How low can the lattice energy of rigid-ion NaGdF₄ be, over all crystal structures?

Ions are modelled as classical hard spheres with central point charges: Na⁺ of radius 1 Å, Gd³⁺ of radius 1 Å and F⁻ of radius 1.35 Å. Two ions that don't overlap have the energy Z_i Z_j/r, with r in Å, so the unit is e²/(4πε₀ Å), about 14.4 eV. The radii only define a model, which needn't reproduce a real compound. Bound E₀, the infimum of the Ewald energy per formula unit over all periodic arrangements with the composition NaGdF₄, at any density and with any cell.

Bounds are rounded outwards (lower ones down, upper ones up), and the separate crystals' energies up. Gaps come from the printed bounds, as does the final percentage saved, which is rounded up.

Onsager spreads each charge over its ion's surface. By Newton's theorem no pair energy changes, and the total with the self-energies Z²/(2R) is a nonnegative field energy. So E₀ ≥ −(1/1 + 9/1 + 4/1.35)/2 ≈ −(1 + 9 + 2.963)/2 ≥ −6.49. Shells of like sign may overlap, since that only lowers their repulsion. So the cations' shells can grow by δ if the anions' shrink by δ. The best δ solves 1/(1 + δ)² + 9/(1 + δ)² = 4/(1.35 − δ)², and δ = 0.44 gives E₀ ≥ −(1/1.44 + 9/1.44 + 4/0.91)/2 ≈ −(0.69444 + 6.25 + 4.3956)/2 ≥ −5.671.

The contact distances are Na–Na 2, Na–Gd 2, Na–F 2.35, Gd–Gd 2, Gd–F 2.35, F–F 2.7, and the radius ratios are 0.74 and 0.74. Each structure type (or its antitype) below has its free parameters tuned within a range and is shrunk until ions touch. Only the nearest shells are listed.
type | F around Na | F around Gd | touching, to 0.5% | volume (Å³) | E, at most
zircon (c/a = 0.99) | 4 at 2.35, 12 at 4.33 | 4 at 2.35, 4 at 2.83 | Na–F, Gd–F, F–F | 126 | −4.398
TlAlF₄ (c/a = 1.72) | 8 at 3.73, 8 at 4.68 | 6 at 2.35, 16 at 5.25–5.26 | Gd–F | 179 | −4.298
The first is I4₁/amd (origin choice 1) with a = 7.975 and c/a = 0.994, Gd at (0, 0, 0), Na at (0, 0, 1/2), F at (0, 0.208, 0.29). Separate crystals, NaF (CsCl type, −0.750) + GdF₃ (Y(OH)₃ type, −3.954), give −4.704, which is lower.
The zircon type lies 1.273 above the better smearing bound. No shells overlap in it, so all of that is field energy.

More generally, replace each pair energy by a smooth h_ij(r) that is no larger beyond contact. If the matrix of Fourier transforms ĥ_ij(k) is positive semidefinite, the sum of h over all pairs and self-pairs is a sum of squares over k, so E₀ ≥ −[h_NaNa(0) + h_GdGd(0) + 4h_FF(0)]/2. A semidefinite program takes h_ij as a Gaussian-smoothed pair energy plus a polynomial in r² times a Gaussian, and interval arithmetic verifies it. Its dual is the relaxed optimum, a set of neighbour shells (uncertified, and counted only above 0.02 neighbours) that no crystal need have. Gaps are relative to the best lattice energy found.
method | F touching Na | F touching Gd | h_NaNa(0), h_GdGd(0), h_FF(0) | lower bound | gap | seconds (per Gaussian width)
ionic radii | – | – | 1.000, 9.000, 0.741 | −6.49 | 38% | –
shifted radii | – | – | 0.69444, 6.25000, 1.09890 | −5.671 | 21% | –
degree 3 | 4.38 | 13.1 | 0.541, 4.873, 1.203 | −5.113 | 8.7% | 0.3
degree 7 | 3.98 | 11.9 | 0.5507, 4.9561, 1.1158 | −4.985 | 6.0% | 0.7
degree 15 | 3.94 | 11.8 | 0.5508, 4.9574, 1.1111 | −4.977 | 5.8% | 0.98
degree 23 | 3.94 | 11.8 | 0.5507, 4.9566, 1.1112 | −4.977 | 5.8% | 2.3
So −4.977 ≤ E₀ ≤ −4.704.

nearest shells | relaxed optimum | zircon type
Na around Na | 7.05 at 3.85, 10.9 at 6.26 | 4 at 4.45, 8 at 6.89
Gd around Na | 2.11 at 3.85, 3.42 at 6.26 | 2 at 3.96, 4 at 4.45
F around Na | 3.94 at 2.35, 5.35 at 4.00 | 4 at 2.35, 12 at 4.33
Gd around Gd | 12.7 at 3.85, 20.1 at 6.26 | 4 at 4.45, 8 at 6.89
F around Gd | 11.8 at 2.35, 16.1 at 4.00 | 4 at 2.35, 4 at 2.83
F around F | 10.5 at 2.70, 17 at 4.22 | 1 at 2.70, 1 at 3.32
Without the hard cores between like charges, the bound falls to −5.089, and the optimum has F–F pairs at 2.43.

So forming NaGdF₄ from the separate crystals above can save at most 5.9% of their lattice energy.